Delsarte–Yudin and Cohn–Woo three-point bounds for 92 particles on the sphere S¹³ with the exponential repulsion exp(−1.5r)

N = 92 classical particles lie on the unit sphere in ℝ¹⁴, and r is the chord between two. The energy E sums exp(−1.5r) over all 4186 pairs, and E₀ is its minimum.

Bounds are rounded outwards (lower ones down, upper ones up). The percentages that pairs and triples leave or close come from the printed bounds.

Write exp(−1.5r) as f(t), with t = x·y = 1 − r²/2. The zonal polynomials of S¹³ are P₁ = t, P₂ = (14t² − 1)/13, P₃ = (16t³ − 3t)/13, P₄ = (96t⁴ − 32t² + 1)/65, … By the addition theorem, each structure factor S_k = 1 + (1/46) Σ_pairs P_k(t) is a sum of squares. For h = Σ c_k P_k,
E = 4232 c₀ − 46 h(1) + Σ_pairs (f − h) + 46 Σ_(k≥1) c_k S_k,
so E₀ ≥ 4232 c₀ − 46 h(1) if h ≤ f and c₁, c₂, … ≥ 0.

Where should h touch f? The uniform moments are ⟨t^j⟩ = 0, 1/14, 0, 3/224, … If S₁ to S_m vanished, a particle's 91 partners would have Σ t^j = 92⟨t^j⟩ − 1 = −1, 39/7, −1, 13/56, … up to j = m. Rule m, the Gauss or Radau quadrature for these sums, puts w partners at each root t of a polynomial. As f's derivatives are nonnegative, its Hermite interpolant there is an h ≤ f. Each has c_k ≥ 0, and proves E₀ ≥ 46 Σ w f. The last column is the rule's own 1 + Σ w P_(m+1)(t), which no real configuration can make negative. All entries are calculated from the unrounded t and w.
m | polynomial | t (w) | f(t) | lower bound | S_(m+1)
1 | 91t + 1 | −0.011 (91) | 0.1185 | 495.9 | −6.0
2 | (t + 1)(315t − 16) | −1 (5.35), 0.051 (85.65) | 0.04979, 0.1266 | 511.03 | −5.3
3 | 539t² + 91t − 32 | −0.342 (32.54), 0.173 (58.46) | 0.08563, 0.1454 | 519.042 | 0.40
At m = 4 the rule needs w = −0.49 at t = −1. Rule 3 has S₅ = 1.6, S₆ = 1.3, S₇ = 0.74, S₈ = 0.92, S₉ = 1.1, and nothing negative up to k = 16, so by duality those degrees add nothing.

For an explicit h of degree 3, round the nodes to −0.35, −0.35, 0.15, 0.15 (doubled where h is tangent). Calculated unrounded and shown to 6 decimals, f's divided differences are
order 0: 0.08503, 0.08503, 0.141457, 0.141457
order 1: 0.077621, 0.112854, 0.162739
order 2: 0.070465, 0.09977
order 3: 0.05861
h = 0.08503 + 0.077621(t + 0.35) + 0.070465(t + 0.35)² + 0.05861(t + 0.35)²(t − 0.15)
= 0.119752 + 0.127972t + 0.1027t² + 0.05861t³
= 0.127088 + 0.138962 P₁ + 0.095365 P₂ + 0.047621 P₃.
Here f − h = (t + 0.35)²(t − 0.15)² f⁽⁴⁾(ξ)/24 ≥ 0, h(1) = 0.409036 and E₀ ≥ 519.02.

Could real particles follow rule 3? Call its shells A, B. The polynomials ℓ_a = Σ ℓ_ak P_k that are 1 on shell a and 0 on the others are 0.3363 − 1.939 P₁, 0.6637 + 1.939 P₁. Sums of their products would be uniform averages, so a pair in shell c, at t, would carry 92 Σ ℓ_ak ℓ_bk P_k(t)/n_k − ℓ_a(1)δ_bc − ℓ_b(1)δ_ac triangles with the other sides a and b, where n_k = 1, 14 counts harmonics. The table uses the unrounded t and ℓ.
ab on c | Gram determinant | count
AA on A | 0.568 | 5.155
AB on A | 0.776 | 26.389
BB on A | 0.802 | 32.067
AA on B | 0.776 | 14.692
AB on B | 0.802 | 17.853
BB on B | 0.92 | 39.603
The counts aren't all integers. About one particle, each of its B partners would see others at azimuthal cosines −0.384 (×17.853), 0.148 (×39.603), so (from the unrounded values) their structure factors on S¹² would start 0, 0, 0.15, 0.77, 1.52, 1.09.

For three distinct particles x, y, z let u = x·y, v = x·z, p = y·z − uv and q = (1 − u²)(1 − v²). The zonal polynomials of the azimuths about x become Q₀ = 1, Q₁ = p, Q₂ = (13p² − q)/12, Q₃ = (5p³ − pq)/4, Q₄ = (85p⁴ − 30p²q + q²)/56, Q₅ = (323p⁵ − 170p³q + 15pq²)/168, … Averaged over triples, M_k[i, j] = 90⟨u^i v^j Q_k⟩ + ⟨u^(i+j) (1 − u²)^k⟩ is positive semidefinite, by the same addition theorem, and the Gram determinant requires q ≥ p². A semidefinite program adds this up to total degree D, and interval arithmetic verifies its bound.
D | moments | nearest shells t (w) with w > 0.06, uncertified | lower bound | seconds
6 | 22 | −0.34 (32.5), 0.17 (58.5) | no gain | 0.2
8 | 40 | −0.34 (32.5), 0.17 (58.5) | no gain | 0.3
10 | 66 | −0.34 (32.5), 0.17 (58.5) | no gain | 0.6
12 | 101 | −0.34 (32.5), 0.17 (58.5) | no gain | 1.5

The best of 312 numerical descents has, numerically, 92 inequivalent sites, with t from −0.539 to 0.316. Its verified energy gives 519.042 ≤ E₀ ≤ 519.351. Random positions average 535.27, so the correlation energy (the amount that the upper bound saves) is 15.92. Pairs alone leave 1.9% of the correlation energy. Triples close 0% of that at D = 6, 0% at D = 8, 0% at D = 10 and 0% at D = 12, leaving 1.9%.